Local energies of the spin-½ Heisenberg chain with a field along z

Each site n ∈ ℤ has a spin Sₙ of length ½ (ħ = 1), and

H = Σₙ [Sₙ·Sₙ₊₁ − 1.5 Sᶻₙ].

Bound the ground-state energy per site, e, by Barta's inequality with Jastrow functions.

Bounds are rounded outwards (lower ones down, upper ones and ⟨H⟩ up), but a fraction's decimal after ≈ is rounded to the nearest. Gaps come from the printed bounds.

Turning S₁, S₃, … by π about z leaves no positive off-diagonal element. The ground state is then nonnegative, so for any ψ > 0, e is an average of the local energy Hψ/ψ per site over configurations, and at least its minimum.

For ψ = 1 the local energy is −0.5 on the repeated pattern ↑, 1 on ↓, −0.75 on ↑↓, −2/3 on ↑↑↓ and −0.625 on ↑↑↑↓, and a search of all patterns finds nothing lower than −0.75.

For ψ = Πₙ u^(2 SᶻₙSᶻₙ₊₁), lowering Sᶻₙ and raising Sᶻₙ₊₁ multiplies ψ by u^(−2Sᶻₙ₋₁ + 2Sᶻₙ₊₂) (with the values before the move).

pattern | local energy | at u = 2/3
↑ | −0.5 | −0.5000
↓ | 1 | 1.0000
↑↓ | −0.25 − 0.5u² | −0.4722
↑↑↓ | −2/3 | −0.6667
↑↑↑↓ | −0.625 | −0.6250
↑↑↓↓ | −0.25u⁻² | −0.5625

Each piece of the local energy depends on at most four consecutive spins, so a configuration is a path through overlapping words, and the lowest is a cycle. The table shows a few, including the lowest from a search of them all, the pattern ↑↑↓, so e ≥ −2/3 ≈ −0.6667. In units of 1/72, the pieces that depend on a word's last spin and on none later add up to −36 on ↑↑↑↑, 36 on ↑↑↑↓, −108 on ↑↑↓↑, −9 on ↑↑↓↓, −72 on ↑↓↑↑, 20 on ↑↓↑↓, −72 on ↑↓↓↑, 72 on ↑↓↓↓, −36 on ↓↑↑↑, 36 on ↓↑↑↓, −88 on ↓↑↓↑, 36 on ↓↑↓↓, −117 on ↓↓↑↑, 0 on ↓↓↑↓, −72 on ↓↓↓↑, 72 on ↓↓↓↓. With V equal to 0 on ↑↑↑, −84 on ↑↑↓, −24 on ↑↓↑, −93 on ↑↓↓, 0 on ↓↑↑, −64 on ↓↑↓, −69 on ↓↓↑, −93 on ↓↓↓, adding V(word without its first spin) − V(word without its last) brings each to −48 or more.

For ψ = Πₙ u^(2 SᶻₙSᶻₙ₊₁) v^(2 SᶻₙSᶻₙ₊₂), lowering Sᶻₙ and raising Sᶻₙ₊₁ multiplies ψ by u^(−2Sᶻₙ₋₁ + 2Sᶻₙ₊₂) v^(−2Sᶻₙ₋₂ + 2Sᶻₙ₋₁ − 2Sᶻₙ₊₂ + 2Sᶻₙ₊₃).

pattern | local energy | at u = 8/11, v = 14/15
↑ | −0.5 | −0.5000
↓ | 1 | 1.0000
↑↓ | −0.25 − 0.5u²v⁻⁴ | −0.5985
↑↑↓ | −1/3 − (1/3)v² | −0.6237
↑↑↑↓ | −0.625 | −0.6250
↑↑↑↓↑↓ | −1/3 − (1/6)(v⁻² + u²v⁻²) | −0.6259

With words of six spins, the search finds no cycle below the pattern ↑↑↑↓↑↓, so e ≥ −0.6259.

For ψ = Πₙ u^(2 SᶻₙSᶻₙ₊₁) v^(2 SᶻₙSᶻₙ₊₂) w^(2 SᶻₙSᶻₙ₊₃), lowering Sᶻₙ and raising Sᶻₙ₊₁ multiplies ψ by u^(−2Sᶻₙ₋₁ + 2Sᶻₙ₊₂) v^(−2Sᶻₙ₋₂ + 2Sᶻₙ₋₁ − 2Sᶻₙ₊₂ + 2Sᶻₙ₊₃) w^(−2Sᶻₙ₋₃ + 2Sᶻₙ₋₂ − 2Sᶻₙ₊₃ + 2Sᶻₙ₊₄).

pattern | local energy | at u = 13/25, v = 19/23, w = 23/24
↑ | −0.5 | −0.5000
↓ | 1 | 1.0000
↑↓ | −0.25 − 0.5u²v⁻⁴w⁴ | −0.4949
↑↑↓ | −1/3 − (1/3)v²w⁻⁴ | −0.6030
↑↑↑↓ | −0.375 − 0.25w² | −0.6046
↑↑↑↑↓↓ | −1/6 − (1/6)u⁻²v² | −0.5873
↑↑↑↑↓↑↓ | −5/14 − (1/7)(v⁻²w² + u²v⁻²) | −0.6060
↑↑↑↓↑↑↓ | −0.5 − (1/7)v²w⁻² | −0.6062

With words of eight spins, the search finds no cycle below the pattern ↑↑↑↓↑↑↓, so e ≥ −0.6062.

A matrix-product state of bond dimension 32 gives e ≤ −0.5935. Each row below optimizes one factor for every product of z components of its type, but for the conserved total, whose factor affects only ⟨H⟩ and is tuned for that. The factors printed above were simplified, so a row of the same type can do better. A gap is the distance to −0.5935 as a fraction of |e| ≈ 0.5935.

products | factors | e ≥ | gap | some lowest patterns | ⟨H⟩ in ψ | time without ⟨H⟩
pairs, distance ≤ 1 | 1 | −2/3 | 12% | ↑↓, ↑↑↓ | −0.540 | 0.01 s
pairs, distance ≤ 2 | 2 | −0.62501 | 5.3% | ↑↑↓, ↑↑↑↓, ↑↑↑↓↑↓ | −0.561 | 0.02 s
pairs, distance ≤ 3 | 3 | −0.606 | 2.1% | ↑↑↑↓, ↑↑↑↑↓↓, ↑↑↑↑↓↑↓ | −0.581 | 0.01 s
pairs, distance ≤ 4 | 4 | −0.605 | 1.9% | ↑↑↑↑↓↓, ↑↑↑↓↑↓, ↑↑↑↑↑↓↓ | −0.5844 | 0.01 s
pairs, distance ≤ 5 | 5 | −0.605 | 1.9% | ↑↑↑↑↓↓, ↑↑↑↓↑↓, ↑↑↑↑↑↓↓ | −0.5844 | 0.03 s
pairs, distance ≤ 6 | 6 | −0.6003 | 1.1% | ↑↑↑↓, ↑↑↑↑↑↑↓↓, ↑↑↑↑↑↓↑↓ | not computed | 0.2 s
degree ≤ 4, distance ≤ 4 | 14 | −0.605 | 1.9% | ↑↓, ↑↑↓, ↑↑↑↓↓ | −0.572 | 0.1 s
degree ≤ 4, distance ≤ 5 | 25 | −0.605 | 1.9% | ↑↓, ↑↑↑↓↓, ↑↑↑↑↑↓↓ | −0.567 | 0.1 s

So local energies and that state give −0.6003 ≤ e ≤ −0.5935. The lower bound comes from the optimized factors of the row “pairs, distance ≤ 6”, by a separate certificate that is not printed. For comparison, locally translation-invariant density matrices on seven spins give e ≥ −0.605 (0.1 s), a gap of 0.0115, which is 1.7 times wider than the 0.0068 of local energies.